Casimir bounds for a Heisenberg magnet in a field on a graph of six sites and seven bonds

Site i has spin sᵢ and spin vector Sᵢ (ħ = 1). Enclose the lowest eigenvalue E₀ of
  H = S₁·S₂ + S₁·S₃ + S₂·S₃ + S₃·S₄ + S₃·S₅ + S₃·S₆ + S₅·S₆ − 4Σᵢ Sᵢᶻ, with all spins 1

Bounds are rounded outwards (lower ones down, upper ones up). Percentages come from the rounded numbers as printed.

Giving each term its own lowest eigenvalue, E₀ ≥ −38. Larger blocks can do better, and the addition of angular momenta solves some of them.

If the spins of two groups of sites add up to p ≥ q, the scalar product of their spin vectors is at least −q(p + 1). Two groups of sites whose spins add up to p and q have, at total spin S, a scalar product of at least [S(S+1) − p(p+1) − q(q+1)]/2. When a block's field μ equals one of its allowed values of S, S(S+1)/2 − μS is least there. Allowing single bonds to take shares of the field, write H as the sum of the left sides in
  (3/4)(−S₁·S₂) ≥ −3/4
  (1/2)(−S₅·S₆) ≥ −1/2
  3(−S₄ᶻ) ≥ −3
  (7/4)[S₁·S₂ − 2(S₁ + S₂)ᶻ] ≥ (7/4)[(6 − 2·2)/2 − 4] = −21/4
  (1/2)S₁·S₃ ≥ −(1/2)·1·2 = −1
  (1/2)[S₁·S₃ − (S₁ + S₃)ᶻ] ≥ (1/2)[(2 − 2·2)/2 − 1] = −1
  (1/2)S₂·S₃ ≥ −1
  (1/2)[S₂·S₃ − (S₂ + S₃)ᶻ] ≥ −1
  S₃·S₄ − (S₃ + S₄)ᶻ ≥ (2 − 2·2)/2 − 1 = −2
  S₃·S₅ − (S₃ + S₅)ᶻ ≥ −2
  S₃·S₆ − (S₃ + S₆)ᶻ ≥ −2
  (3/2)[S₅·S₆ − 2(S₅ + S₆)ᶻ] ≥ (3/2)[(6 − 2·2)/2 − 4] = −9/2
The shared terms add up: −3/4 + 7/4 = 1 for S₁·S₂; −1/2 + 3/2 = 1 for S₅·S₆; −3 − 1 = −4 for S₄ᶻ; −(7/4)·2 − 1/2 = −4 for S₁ᶻ, S₂ᶻ; 1/2 + 1/2 = 1 for S₁·S₃, S₂·S₃; −1/2 − 1/2 − 1 − 1 − 1 = −4 for S₃ᶻ; −1 − (3/2)·2 = −4 for S₅ᶻ, S₆ᶻ. So E₀ ≥ −24.

Allowing stars (a site with some of its neighbours), write H as the sum of the left sides in
  −S₄ᶻ ≥ −1
  S₁·S₂ − 2(S₁ + S₂)ᶻ ≥ (6 − 2·2)/2 − 4 = −3
  S₅·S₆ − 2(S₅ + S₆)ᶻ ≥ −3
  (1/4)[S₃·(S₁ + S₂) − 2(S₁ + S₂ + S₃)ᶻ] ≥ (1/4)[(6 − 2 − 6)/2 − 4] = −5/4
  (1/4)[S₃·(S₅ + S₆) − 2(S₃ + S₅ + S₆)ᶻ] ≥ −5/4
  (1/2)[S₃·(S₁ + S₄ + S₅) − 3(S₁ + S₃ + S₄ + S₅)ᶻ] ≥ (1/2)[(12 − 2 − 12)/2 − 9] = −5
  (1/2)[S₃·(S₂ + S₄ + S₆) − 3(S₂ + S₃ + S₄ + S₆)ᶻ] ≥ −5
  (1/4)S₃·(S₁ + S₂ + S₅ + S₆) ≥ −(1/4)·1·5 = −5/4
Here −1 − (1/2)·3 − (1/2)·3 = −4 for S₄ᶻ; −1·2 − (1/4)·2 − (1/2)·3 = −4 for S₁ᶻ, S₂ᶻ, S₅ᶻ, S₆ᶻ; 1/4 + 1/2 + 1/4 = 1 for S₁·S₃, S₂·S₃, S₃·S₅, S₃·S₆; −(1/4)·2 − (1/4)·2 − (1/2)·3 − (1/2)·3 = −4 for S₃ᶻ; 1/2 + 1/2 = 1 for S₃·S₄. So E₀ ≥ −83/4 = −20.75.

Over all pairs of a group with total spin S, Σ Sᵢ·Sⱼ = [S(S+1) − Σ sᵢ(sᵢ+1)]/2. Allowing fully connected groups, write H as the sum of the left sides in
  (16/15)(−S₄ᶻ) ≥ −16/15
  (23/30)[S₁·S₂ − 2(S₁ + S₂)ᶻ] ≥ (23/30)[(6 − 2·2)/2 − 4] = −23/10
  (7/10)[S₅·S₆ − 2(S₅ + S₆)ᶻ] ≥ (7/10)[(6 − 2·2)/2 − 4] = −21/10
  (4/15)[S₃·(S₁ + S₂ + S₄) − 3(S₁ + S₂ + S₃ + S₄)ᶻ] ≥ (4/15)[(12 − 2 − 12)/2 − 9] = −8/3
  (1/30)[S₃·(S₁ + S₂ + S₄ + S₅) − 4(S₁ + S₂ + S₃ + S₄ + S₅)ᶻ] ≥ (1/30)[(20 − 2 − 20)/2 − 16] = −17/30
  (1/30)[S₃·(S₁ + S₂ + S₄ + S₆) − 4(S₁ + S₂ + S₃ + S₄ + S₆)ᶻ] ≥ −17/30
  (7/30)[S₃·(S₁ + S₄ + S₅ + S₆) − 4(S₁ + S₃ + S₄ + S₅ + S₆)ᶻ] ≥ (7/30)[(20 − 2 − 20)/2 − 16] = −119/30
  (7/30)[S₃·(S₂ + S₄ + S₅ + S₆) − 4(S₂ + S₃ + S₄ + S₅ + S₆)ᶻ] ≥ −119/30
  (1/5)S₃·(S₁ + S₂ + S₄ + S₅ + S₆) ≥ −(1/5)·1·6 = −6/5
  (7/30)[S₁·S₂ + S₁·S₃ + S₂·S₃ − 2(S₁ + S₂ + S₃)ᶻ] ≥ (7/30)[(6 − 3·2)/2 − 4] = −14/15
  (3/10)[S₃·S₅ + S₃·S₆ + S₅·S₆ − 2(S₃ + S₅ + S₆)ᶻ] ≥ (3/10)[(6 − 3·2)/2 − 4] = −6/5
Here −16/15 − (4/15)·3 − (1/30)·4 − (1/30)·4 − (7/30)·4 − (7/30)·4 = −4 for S₄ᶻ; 23/30 + 7/30 = 1 for S₁·S₂; −(23/30)·2 − (4/15)·3 − (1/30)·4 − (1/30)·4 − (7/30)·4 − (7/30)·2 = −4 for S₁ᶻ, S₂ᶻ; 7/10 + 3/10 = 1 for S₅·S₆; −(7/10)·2 − (1/30)·4 − (7/30)·4 − (7/30)·4 − (3/10)·2 = −4 for S₅ᶻ, S₆ᶻ; 4/15 + 1/30 + 1/30 + 7/30 + 1/5 + 7/30 = 1 for S₁·S₃, S₂·S₃; 4/15 + 1/30 + 1/30 + 7/30 + 7/30 + 1/5 = 1 for S₃·S₄; −(4/15)·3 − (1/30)·4 − (1/30)·4 − (7/30)·4 − (7/30)·4 − (7/30)·2 − (3/10)·2 = −4 for S₃ᶻ; 1/30 + 7/30 + 7/30 + 1/5 + 3/10 = 1 for S₃·S₅, S₃·S₆. So E₀ ≥ −308/15 ≥ −20.5334.

For an upper bound, take the state with
  S₂ + S₄ + S₅ + S₆ (spin 4) and S₃ coupled to spin 3 up, with scalar product −5 and ⟨S₂ᶻ⟩ = ⟨S₄ᶻ⟩ = ⟨S₅ᶻ⟩ = ⟨S₆ᶻ⟩ = 15/16, ⟨S₃ᶻ⟩ = −3/4
  S₁ᶻ = 1
In a group of sites at its largest spin p, Sᵢ acts as sᵢ/p times the group's spin, and an inner bond gives sᵢsⱼ. The moments follow from a rule: if spins p and q are coupled to total spin S with Sᶻ = S, the first has the mean z component [S(S+1) + p(p+1) − q(q+1)]/(2S + 2). A bond between separate factors of the state gives ⟨Sᵢᶻ⟩⟨Sⱼᶻ⟩. This gives ⟨H⟩ = 15/16 − 3/4 − 5/4 − 5/4 − 5/4 − 5/4 + 1 − 4·4 = −317/16 = −19.8125.

Hence −20.5334 ≤ E₀ ≤ −19.8125, a gap of 3.6% of the trial energy's depth below the spectrum's mean (at 0). Numerically (uncertified) E₀ ≈ −20.0000, so the lower bound has 74% of the slack.